Lower bounds from spin-reflection positivity for an acyclic C₁₁H₁₃ non-Kekulé triradical in the Pariser–Parr–Pople model

The molecule is C₁₁H₁₃, with the SMILES [CH2]C(=C)C=C([CH2])C(=C)C([CH2])=C. Its 11 carbons, numbered in that order, have one π orbital each, and the 10 bonds are 1–2–3, 4–5–6, 7–8, 9–10, 2–4, 5–7, 7–9 and 9–11. The Hamiltonian is H = −t Σ hᵢⱼ + U Σ nᵢ↑nᵢ↓ + Σ Vᵢⱼ(nᵢ − 1)(nⱼ − 1), where hᵢⱼ = Σσ (c†ᵢσ cⱼσ + h.c.) hops along a bond. Here t = 2.4 eV and U = 8 eV. The geometry is idealized as flat, with bonds of 1.4 Å and 120° angles; 1–2–4–5, 2–4–5–7, 4–5–7–9 and 5–7–9–10 are trans. The last sum has each pair of atoms once. At r Å apart, Vᵢⱼ is the screened form U/(2√(1 + 0.6117r²)) rounded to 0.01 eV, which at the shortest distances gives 2.70 eV at 1.40 Å, 1.87 eV at 2.42 Å and 1.66 eV at 2.80 Å.

E(M) is the lowest energy of this finite lattice model with 11 π electrons and Sᶻ = M, that is, with total spin at least M. We certify these energies and the spin gap.

Bounds are rounded outwards (lower ones down, upper ones up), unless marked ≈. Differences and percentages come from the printed numbers, and errors marked < are rounded up.

Atoms 1, 3, 4, 6, 7, 10 and 11 form one sublattice, against four in the other, and we start from half the difference, M = 3/2. Exchange particles and holes for the down spins, with a sign on one sublattice. A state becomes a 330×330 matrix W, indexed by the occupations a of seven up electrons and b of seven down holes. H acts as L(W) = TW + WT + D∘W, where T is the spinless hopping, ∘ multiplies entries, and D(a, b) = ½Σᵢⱼ Vᵢⱼ(aᵢ − bᵢ)(aⱼ − bⱼ) with Vᵢᵢ = 8 eV. Moving one electron from atom 1 to 2 costs D = 8 − 2.7 = 5.3 eV. The matrix V has no eigenvalue below 4.61 eV, so the cross term −a·Vb is minus a Gram matrix.

Replacing a Hermitian W by |W| can't raise that term and changes no other, so some lowest state has W₀ ⪰ 0 (Lieb). If W ≻ 0 and L(W) ⪰ eW, then E(3/2) tr(W₀W) = tr(W₀L(W)) ≥ e tr(W₀W). This matrix form of Barta's bound needs only 330×330 factorizations for 108,900 amplitudes. The Hückel levels are ±5.2723, ±4.2612, ±3.0495, ±1.5314 and 0 (three times) eV. W = 1 has L(W) = 2T, so the lowest seven give e ≈ 2×(−14.1144) = −28.2288 eV. The best determinant found gives −16.52509 eV and a converged Lanczos vector −17.91064 eV. Errors below are measured from the latter, as shares of the correlation energy between the two, 1.38555 eV.

The matrix exp(−βT) is a projected spin-density-wave state, and multiplying its entries by exp(−gD), a Jastrow factor, keeps it positive (β and g are in 1/eV). With tr W² = 1 and δ = 10⁻⁷ added to the diagonal, the largest e and the Rayleigh quotient bracket E(3/2) (a dash is below −100):

β | g = 0 | g = 0.02 | g = 0.05 | g = 0.07 | g = 0.1
0.2 | [−20.2, −14.1] | [−20.5, −13.6] | [−21.2, −12.6] | [−21.6, −11.9] | [−22.3, −10.7]
0.4 | [–, −16.2] | [−50, −16.4] | [−19.4, −16.3] | [−19.2, −16.0] | [−19.9, −15.3]
0.5 | [–, −16.2] | [−77, −16.6] | [−22.7, −16.8] | [−18.87, −16.7] | [−19.4, −16.2]
1 | [–, −15.6] | [–, −16.4] | [−44, −17.24] | [−31, −17.49] | [−23.6, −17.45]
2 | [–, −15.2] | [–, −16.1] | [−67, −17.10] | [−51, −17.44] | [−41, −17.54]
5 | [–, −15.1] | [–, −16.0] | [–, −17.03] | [–, −17.39] | [–, −17.50]

The best lower bound here, at β = 0.5 and g = 0.07, errs by 69%, and the best upper bound, at β = 2 and g = 0.1, by 27%. The latter state's own lower bound is worse than that of W = 1. Lanczos vectors grown from W = 1 needn't be positive, so δ is tuned for their lower bounds.

steps | least eigenvalue of W | δ | E(3/2) ≥ | error | E(3/2) ≤ | error
4 | −0.03 | 0.1 | −21.66 | 271% | −14.702 | 232%
8 | −0.01 | 0.1 | −19.72 | 131% | −17.314 | 43%
12 | −0.02 | 0.3 | −23.37 | 394% | −17.834 | 5.5%
16 | −0.002 | 0.03 | −22.90 | 360% | −17.9066 | 0.29%
24 | −3×10⁻⁵ | 0.001 | −19.71 | 130% | −17.91063 | 0.00072%
32 | −10⁻⁶ | 10⁻⁵ | −17.985 | 5.4% | −17.91064 | <0.0008%

After 89 Lanczos steps, W's eigenvalues begin 0.894, 0.229, 0.188, 0.174 and 0.130, and two of the 330 are below 10⁻⁷. With δ = 10⁻⁹ it proves −17.91065 ≤ E(3/2) ≤ −17.91064 eV, in 1.5 s. Other sectors go the same way.

M | size of W | free electrons | E(M) ≥ | E(M) ≤ | E(M) − E(M − 1)
1/2 | 462 | −28.2288 | −17.9107 | −17.9106 | –
3/2 | 330 | −28.2288 | −17.9107 | −17.9106 | [−0.0001, 0.0001]
5/2 | 165 | −25.1660 | −16.1585 | −16.1584 | [1.7521, 1.7523]
7/2 | 55 | −19.0670 | −12.0942 | −12.0941 | [4.0642, 4.0644]
9/2 | 11 | −10.5446 | −6.6000 | −6.5998 | [5.4941, 5.4944]
11/2 | 1 | 0.0000 | 0.0000 | 0.0000 | [6.5998, 6.6000]

So E(3/2) belongs to a quartet, no state lies more than 0.0001 eV below it, and the lowest state of higher spin is 1.7521 to 1.7523 eV above it, against 3.0628 eV for free electrons.